The second gap of the optical superlattice 3 cos 6x + 4 cos 10x

An atom on the infinite line has H = −d²/dx² + V with V = 3 cos 6x + 4 cos 10x, of period π, in recoil units. Bound the gap between bands 2 and 3.

Bounds are rounded outwards (lower ones down, upper ones up). Percentages, and bounds on the gap for this V, come from the printed numbers.

V is even, so by Floquet theory gap n lies between the levels aₙ and bₙ that grow out of cos nx and sin nx. Here they are a₂ and b₂, of period π. Adding the amplitudes gives V ≥ v = −7.

a₂ is the second level among 1, cos 2x, cos 4x, …, where
V × 1 = 3 cos 6x + 4 cos 10x
V cos 2x = 1.5 cos 4x + 3.5 cos 8x + 2 cos 12x
V cos 4x = 1.5 cos 2x + 2 cos 6x + 1.5 cos 10x + 2 cos 14x
V cos 6x = 1.5 + 2 cos 4x + 1.5 cos 12x + 2 cos 16x
V cos 8x = 3.5 cos 2x + 1.5 cos 14x + 2 cos 18x
Twice the mean of f(H − E)g, for f and g up to cos 8x, is the matrix

  [−2E, 0, 0, 3, 0]
  [0, 4 − E, 1.5, 0, 3.5]
  [0, 1.5, 16 − E, 2, 0]
  [3, 0, 2, 36 − E, 0]
  [0, 3.5, 0, 0, 64 − E]

At E = 3.614 its pivots in Gaussian elimination (exact in sign) are −7.23, 0.386, 6.56, 33.0 and −0.0833. As two are negative, min–max gives a₂ < 3.614. On the omitted waves H − E ≥ q² + v − E, where q ≥ 10 is the wave number. So the Schur complement is at least the matrix minus Σ uuᵀ/(q² + v − E), with u each wave's column of couplings. For the lower bound take E = 3.583:

omitted | u | denominator
cos 10x | (4, 0, 1.5, 0, 0) | 100 − 7 − 3.583 = 89.417
cos 12x | (0, 2, 0, 1.5, 0) | 144 − 7 − 3.583 = 133.417
cos 14x | (0, 0, 2, 0, 1.5) | 196 − 7 − 3.583 = 185.417
cos 16x | (0, 0, 0, 2, 0) | 256 − 7 − 3.583 = 245.417
cos 18x | (0, 0, 0, 0, 2) | 324 − 7 − 3.583 = 313.417

The entries that change are
(1, 1): −7.166 − 16/89.417 ≈ −7.3449369
(1, 3): 0 − 6/89.417 ≈ −0.0671013
(2, 2): 0.417 − 4/133.417 ≈ 0.3870188
(2, 4): 0 − 3/133.417 ≈ −0.0224859
(3, 3): 12.417 − 2.25/89.417 − 4/185.417 ≈ 12.3702640
(3, 5): 0 − 3/185.417 ≈ −0.0161797
(4, 4): 32.417 − 2.25/133.417 − 4/245.417 ≈ 32.3838368
(5, 5): 60.417 − 2.25/185.417 − 4/313.417 ≈ 60.3921026

The pivots become −7.34, 0.387, 6.56, 33.0 and 0.00374. As only one is negative, a₂ ≥ 3.583.

b₂ is the lowest level among sin 2x, sin 4x, sin 6x, …, where
V sin 2x = −1.5 sin 4x − 0.5 sin 8x + 2 sin 12x
V sin 4x = −1.5 sin 2x − 2 sin 6x + 1.5 sin 10x + 2 sin 14x
V sin 6x = −2 sin 4x + 1.5 sin 12x + 2 sin 16x
V sin 8x = −0.5 sin 2x + 1.5 sin 14x + 2 sin 18x
V sin 10x = 1.5 sin 4x + 1.5 sin 16x + 2 sin 20x
Up to sin 10x the matrix is

  [4 − E, −1.5, 0, −0.5, 0]
  [−1.5, 16 − E, −2, 0, 1.5]
  [0, −2, 36 − E, 0, 0]
  [−0.5, 0, 0, 64 − E, 0]
  [0, 1.5, 0, 0, 100 − E]

At E = 3.81 its pivots are 0.190, 0.348, 20.7, −10.8 and 151. As one is negative, b₂ < 3.81. For the lower bound take E = 3.778:

omitted | u | denominator
sin 12x | (2, 0, 1.5, 0, 0) | 144 − 7 − 3.778 = 133.222
sin 14x | (0, 2, 0, 1.5, 0) | 196 − 7 − 3.778 = 185.222
sin 16x | (0, 0, 2, 0, 1.5) | 256 − 7 − 3.778 = 245.222
sin 18x | (0, 0, 0, 2, 0) | 324 − 7 − 3.778 = 313.222
sin 20x | (0, 0, 0, 0, 2) | 400 − 7 − 3.778 = 389.222

The entries that change are
(1, 1): 0.222 − 4/133.222 ≈ 0.191975
(1, 3): 0 − 3/133.222 ≈ −0.022519
(2, 2): 12.222 − 4/185.222 ≈ 12.200404
(2, 4): 0 − 3/185.222 ≈ −0.016197
(3, 3): 32.222 − 2.25/133.222 − 4/245.222 ≈ 32.188799
(3, 5): 0 − 3/245.222 ≈ −0.012234
(4, 4): 60.222 − 2.25/185.222 − 4/313.222 ≈ 60.197082
(5, 5): 96.222 − 2.25/245.222 − 4/389.222 ≈ 96.202548

The pivots become 0.192, 0.480, 22.3, 12.6 and 64.6. As none is negative, b₂ ≥ 3.778.

So 0.164 ≤ b₂ − a₂ ≤ 0.227. With other numbers of waves in each sector:

waves | a₂ | b₂ | uncertainty/gap | time
2 | [3.34, 4.01] | [3.778, 3.816] | 362% | 2 ms
3 | [3.55, 3.82] | [3.778, 3.814] | 156% | 2 ms
4 | [3.55, 3.82] | [3.778, 3.810] | 154% | 2 ms
5 | [3.583, 3.614] | [3.778, 3.810] | 32% | 2 ms
6 | [3.583, 3.614] | [3.78022, 3.78060] | 16% | 2 ms
7 | [3.58449, 3.58515] | [3.7802399, 3.7802426] | 0.34% | 2 ms
8 | [3.584521, 3.584584] | [3.7802399, 3.7802419] | 0.033% | 2 ms
9 | [3.584521, 3.584583] | [3.7802399, 3.7802418] | 0.033% | 2 ms
10 | [3.5845223, 3.5845242] | [3.7802399, 3.7802417] | 0.0019% | 2 ms
11 | [3.5845223, 3.5845241] | [3.78023996, 3.78023999] | 0.00094% | 3 ms

The gap therefore lies in [0.19571586, 0.19571769].

No sum of the steps 6 and 10 takes wave number −2 to 2, so this gap opens only through scattering that includes a backward step.

Changing one amplitude:

amplitude of cos 10x | a₂ − b₂
−4 | [0.195, 0.196]
0 | 0, as the period shortens
2 | [−0.0981, −0.0980]
4 | [−0.196, −0.195]
8 | [−0.388, −0.387]
12 | [−0.574, −0.573]